Glauber dynamics of the Ising antiferromagnet on the checkerboard lattice

Every site of the checkerboard lattice (each site has 4 axial bonds and 2 diagonal bonds) has a spin + or −. A configuration's weight has a factor 4/5 per bond with equal spins. At rate 1 each site is redrawn given the rest. Bound the generator's least nonzero decay rate Δ, for all large periodic systems whose sides are multiples of 6 cells.

All bounds and ranges are rounded outwards (lower limits down, upper ones up). The percentage width comes from the printed bounds.

Dobrushin's bound. A one-site difference between two coupled copies heals at rate 1. It spreads to a neighbour no faster than its influence, the total variation by which it changes that neighbour's law. So Δ ≥ 1 − Σ influence. Throughout, outside neighbours are treated as independent, even if shared or adjacent, which only adds cases. A site's law, as one neighbour (the partner) changes, with one row for each value of its odds:
other neighbours | odds +:− without the partner | P(+) if the partner is +, − | influence (decimals rounded up)
axial bond:
axial +++, diagonal ++ | 1024:3125 | 4096/19721, 256/881 | 0.0829
axial +++, diagonal +− | 64:125 | 256/881, 16/41 | 0.0997
axial +++, diagonal −− | 4:5 | 16/41, 1/2 | 9/82
axial ++−, diagonal −− | 5:4 | 1/2, 25/41 | 9/82
axial +−−, diagonal −− | 125:64 | 25/41, 625/881 | 0.0997
axial −−−, diagonal −− | 3125:1024 | 625/881, 15625/19721 | 0.0829
diagonal bond:
axial ++++, diagonal + | 1024:3125 | 4096/19721, 256/881 | 0.0829
axial ++++, diagonal − | 64:125 | 256/881, 16/41 | 0.0997
axial +++−, diagonal − | 4:5 | 16/41, 1/2 | 9/82
axial ++−−, diagonal − | 5:4 | 1/2, 25/41 | 9/82
axial +−−−, diagonal − | 125:64 | 25/41, 625/881 | 0.0997
axial −−−−, diagonal − | 3125:1024 | 625/881, 15625/19721 | 0.0829
Here 1 − (4·9/82 + 2·9/82) gives Δ ≥ 14/41.

Pairs. Minus the generator is a sum H of projectors hₓ = 1 − (conditional average over site x), which commute unless adjacent, so H² ≥ H + Σ{h,h′} over bonds. Also {h,h′} ≥ −c(h + h′), with c the two sites' maximal correlation given the rest. The largest distinct values:
bond | their odds without each other | joint weights | c²
axial | 4:5, 4:5 | [[16,25], [25,25]] | 225²/(41·50·41·50) = 81/6724
diagonal | 4:5, 4:5 | [[16,25], [25,25]] | 225²/(41·50·41·50) = 81/6724
So the largest c on each bond equals the largest influence, and this gains nothing on Dobrushin.

Clusters. A semidefinite program shares the products in H² among the bonds and the connected sets of k sites, so that each set's Σb{h,h′} + Σah is ≥ 0 for every boundary. Then Δ ≥ 1 − Σa, summed over the sets that contain a site.
k | shapes | boundary cases | Δ ≥ (each a constant) | Δ ≥ (each a depends on the neighbours) | unknowns in the latter | seconds
2 | 2 | 42 | 0.341 | 0.359 | 24 | 0.04
3 | 4 | 507 | 0.670 | 0.677 | 166 | 0.8
Without the positive products of non-neighbours, k = 3 gives 0.677.

Upper bound. Δ ≤ ⟨H²⟩/⟨H⟩ for any test function. Take Σεₓuₓ, with u = 1, −1 on +, − and ε having phases in multiples of π/3 whose differences have mean cosine −1/4 on axial bonds and −1/2 on diagonal bonds (averaging over the pattern's symmetric images gives every such bond that mean). With dₓ = hₓuₓ, the ratio is 1 + 2Σ_bonds Re(ε*ε′)⟨dd′⟩/Σ_sites |ε|²⟨d²⟩. Each average lies between its extremes over all boundary conditions of a surrounding patch:
patch | ⟨d²⟩ | ⟨dd′⟩ axial | ⟨dd′⟩ diagonal | Δ ≤
10 sites (0.04 s) | 0.926 to 0.947 | 0.096 to 0.101 | 0.096 to 0.101 | 0.798
14 sites (0.06 s) | 0.933 to 0.946 | 0.097 to 0.101 | 0.097 to 0.101 | 0.795
20 sites (1 s) | 0.94 to 0.944 | 0.0992 to 0.0999 | 0.0989 to 0.0999 | 0.791
Per cell, the last is 1 + (−2·0.0992 − 2·0.0989)/(2·0.944). So 0.677 ≤ Δ ≤ 0.791, a width of 14% of the upper bound.